Ground state of 6 particles with the Coulomb repulsion 1/r in a 2D quartic trap

6 identical classical particles move in 2 dimensions, each with the energy U = ρ⁴/4 at distance ρ from the centre. Each of the 15 pairs adds v = 1/r, with r the straight-line distance. Enclose the lowest energy E₀ over all configurations.

Bounds are rounded outwards (lower ones down, upper ones up). Gaps come from the printed bounds.

The tangent in r² at r = 1.7 gives v ≥ 0.88235 − 0.10178r² (rounded outwards). As Σ_pairs r² ≤ 6 Σρ², each particle is left with U − 0.61068ρ² ≥ −0.37294, and E₀ ≥ 10.99. A regular 6-gon at ρ = 1.13 has the distances 1.13, 1.957, 2.26. Unrounded, they give v = 0.884956, 0.510929, 0.442478, with U = 0.4076184, so E₀ ≤ 12.14846.

The best of 600 numerical descents (6 mirror lines), with its particles grouped by ρ, and with distances and energies from the unrounded positions:
particles | ρ | azimuths φ (°) | nearest r | ΣU | Σv within
6 | 1.128 | 0 60 120 180 240 300 | 1.128 | 2.42968 | 9.71871
The total, verified and rounded up, gives E₀ ≤ 12.14839.

Let K(x, x′) = Σ_m K_m(ρ, ρ′) cos m(φ − φ′). If each K_m is a positive semidefinite form in a few functions of ρ, then Σ_ij K, with i = j included, is a sum of squares. Subtracting it and sharing the one-body terms among the pairs gives E₀ ≥ 15 min [v − 2K(x, x′) + W(x) + W(x′)] with W = [U − K(x, x)]/5. With functions adapted to the trial configuration above, a semidefinite program picks K at sampled positions, and the minimum is then bounded rigorously on small cells, and far out by the growth of U. Its dual, the relaxed optimum, is a pair distribution that no configuration need have. The table gives its (uncertified) particle count and mean ρ. Gaps are relative to 6a|v′(a)| = 5.31, with a = 1.13 the median nearest distance.
functions for m = 0, 1, … | relaxed optimum | lower bound | gap | seconds
2 1 1 | 6 at 1.11 | 11.722 | 8.0% | 4.6
3 1 1 1 | 6 at 1.1 | 12.004 | 2.7% | 4.9
4 2 2 2 1 1 | 6 at 1.13 | 12.14802 | 0.0070% | 5.5

A harmonic costs nothing on a thin ring where its own sum vanishes. On the trial's largest row, the unrounded angles give Σ_ij cos m(φ − φ′) = 0 for m = 1 to 5. Most of the best kernel's gap of 0.00037 is lost in passing from sampled positions to whole cells.

In all, 12.14802 ≤ E₀ ≤ 12.14839, a gap of 0.0070% against the tangent's 22%.